Bosons with frustrated hopping on the square-kagome lattice at filling 1

Each site of the infinite square-kagome lattice (a square array of squares of A sites, whose facing sides form triangles with a shared tip B) holds any number of bosons, n = b†b. An A site (2/3 of all) has 2 square bonds and 2 tip bonds, and a B site has 4 tip bonds.
H = Σ_square K_ij + ½ Σ_tip K_ij + Σ u_i, with K_ij = b_i†b_j + h.c. and u = (3/2)n(n − 1).
Bound e, the lowest energy per site at mean density ⟨n⟩ = 1.

Bounds and percentage ranges are rounded outwards (lower ends down, upper ends up). Gaps and other percentages come from the printed numbers.

Anderson's bound writes H as a sum of overlapping cluster Hamiltonians h, each at least its lowest level. A chemical potential handles the density: replacing u by v = u + 0.3n shifts e by 0.3. Each h conserves N = Σ n, so small N can be diagonalized (levels at or near the minimum are rounded down, to certified floors). For the tail of large N, h is bounded by a sum of one-site floors, since ±K_ij ≤ n_i + n_j.
A square bond has h = K₁₂ + (1/3)(v₁ + v₂). On |0, 2⟩, |1, 1⟩, |2, 0⟩ it is [1.2, √2, 0; √2, 0.2, √2; 0, √2, 1.2]. For N = 0…4 the lowest levels are 0, −0.9, −1.3616, −1.346, −0.847. For whole n the floor is 0.5n² − 1.4n ≥ n − 2.8 on each end, so h ≥ N − 5.6, which is at least −0.6 from N = 5 on.
A tip bond, from A to B, has h = ½K₁₂ + (1/6)v₁ + ¼v₂. On |0, 2⟩, |1, 1⟩, |2, 0⟩ it is [0.9, ½√2, 0; ½√2, 1/8, ½√2; 0, ½√2, 0.6]. For N = 0…3 the lowest levels are 0, −0.438, −0.616, −0.505. For whole n the floor is 0.25n² − 0.7n ≥ 0.3n − 1 on A and 0.375n² − 0.8n ≥ 0.3n − 0.725 on B, so h ≥ 0.3N − 1.725, which is at least −0.525 from N = 4 on.
So e ≥ −0.3 + 2/3 × (−1.3616) + 4/3 × (−0.616) ≥ −2.030.

For the star of bonds around an A site, let h be 0.63u + 0.17n at the centre, plus the mean of 0.28u + 0.38n + K over its 2 square neighbours, plus the mean of 0.285u + 0.275n + 0.65K over its 2 tip neighbours. For N = 0…9 the lowest levels are 0, −0.672, −1.046, −1.271, −1.379, −1.381, −1.277, −1.068, −0.755, −0.338. For whole n the floor is 0.945n² − 2.425n ≥ 0.45n − 1.97 on the centre, 0.21n² − 0.52n ≥ 0.45n − 1.1 on each of 2 tips and 0.21375n² − 0.40125n ≥ 0.45n − 0.8475 on each of 2 tips, so h ≥ 0.45N − 5.865, which is at least −1.365 from N = 10 on.
For the star of bonds around a B site, let h be 0.43u + 0.06n at the centre, plus the mean of 0.18u + 0.12n + 0.7K over its 4 tip neighbours. For N = 0…8 the lowest levels are 0, −0.305, −0.475, −0.588, −0.659, −0.6918, −0.687, −0.647, −0.571, and none is below −0.461 from there to N = 13. For whole n the floor is 0.645n² − 1.285n ≥ 0.3n − 0.94 on the centre and 0.0675n² − 0.2125n ≥ 0.3n − 0.97 on each of 4 tips, so h ≥ 0.3N − 4.82, which is at least −0.62 from N = 14 on.
The stars add up to H with u replaced by u + 0.61n, so e ≥ −0.61 + 2/3 × (−1.381) + 1/3 × (−0.6918) ≥ −1.762.

Trial states bound e from above. The best Gutzwiller product of one-site states that was found has probabilities P(0), P(1), … ≈ 0.195, 0.560, 0.220, 0.024, 0.001, <0.001, … with |⟨b⟩| = 0.96 on A, and 0.165, 0.819, 0.016, <0.001, … with |⟨b⟩| = 0.53 on B; its phases are optimized over a 6-site cell. From its unrounded amplitudes, on-site energy 0.6082 and hopping −1.2791 give e ≤ −0.670. Products of clusters of 2 and 1 sites, holding 1/2 of the square bonds, give −0.697. Those of 3 sites, holding 1/2 of the square bonds and 1/2 of the tip bonds, give −0.720. Those of 4 and 1 sites, holding all the square bonds, give −0.787.

In the table, a cluster's bonds first have equal weights within a class, each with its share of its ends. Then each u, n and bond gets its own weight. The chemical potential is optimized for every entry. Sectors up to the listed N (lower for a row's smaller clusters) are certified one by one. A star's rim is the bonds among its tips. An asterisk means that the tail's floor is reached, so a higher N could do better. Gaps from the reweighted bounds to −0.787 are relative to T = 1.22, the size of the hopping energy in the cluster product.
clusters | sites | N ≤ | states in the largest sector | e ≥ (equal) | e ≥ (reweighted) | gap | seconds
bonds | 2, 2 | 24 | 25 | −2.029 | −2.021 | 101% | 0.9
pairs of adjacent bonds of one class | 3, 3, 3 | 8 | 45 | −1.876 | −1.863 | 88% | 0.9
triangles | 3 | 8 | 45 | −1.034 | −1.034 | 20% | 0.1
4-rings + tip bonds | 4, 2 | 13 | 560 | −1.926 | −1.894* | 91% | 2
stars | 5, 5 | 13 | 2380 | −1.772 | −1.761 | 80% | 31
stars with their rims | 5, 5 | 13 | 2380 | −0.981* | −0.930* | 12% | 30

For the stars with their rims, leaving the weights of n, of u or of the bonds unoptimized gives −0.936, −0.977 or −0.978. With all weights free, also making equivalent sites agree on every P(n) up to n = 4 gives −0.927. Thus −0.927 ≤ e ≤ −0.787, and the Gutzwiller bound is too high by 9.5% to 22% of T.

With the hopping scaled by s, using reweighted stars with their rims:
s | e ≥ | Gutzwiller e ≤ | its largest |⟨b⟩|
1/4 | −0.089 (limited by the tail) | 0.000 | 0
1/2 | −0.314 (limited by the tail) | −0.134 | 0.80
3/4 | −0.606 (limited by the tail) | −0.377 | 0.89
5/4 | −1.276 (limited by the tail) | −1.011 | 1.01
3/2 | −1.783 (limited by the tail) | −1.385 | 1.06
2 | −2.932 (limited by the tail) | −2.209 | 1.13
As e is concave in s, the true hopping energy at s = 1 is at least (−1.276 + 0.787)/0.25 = −1.956 and at most (−0.787 + 0.314)/0.5 = −0.946.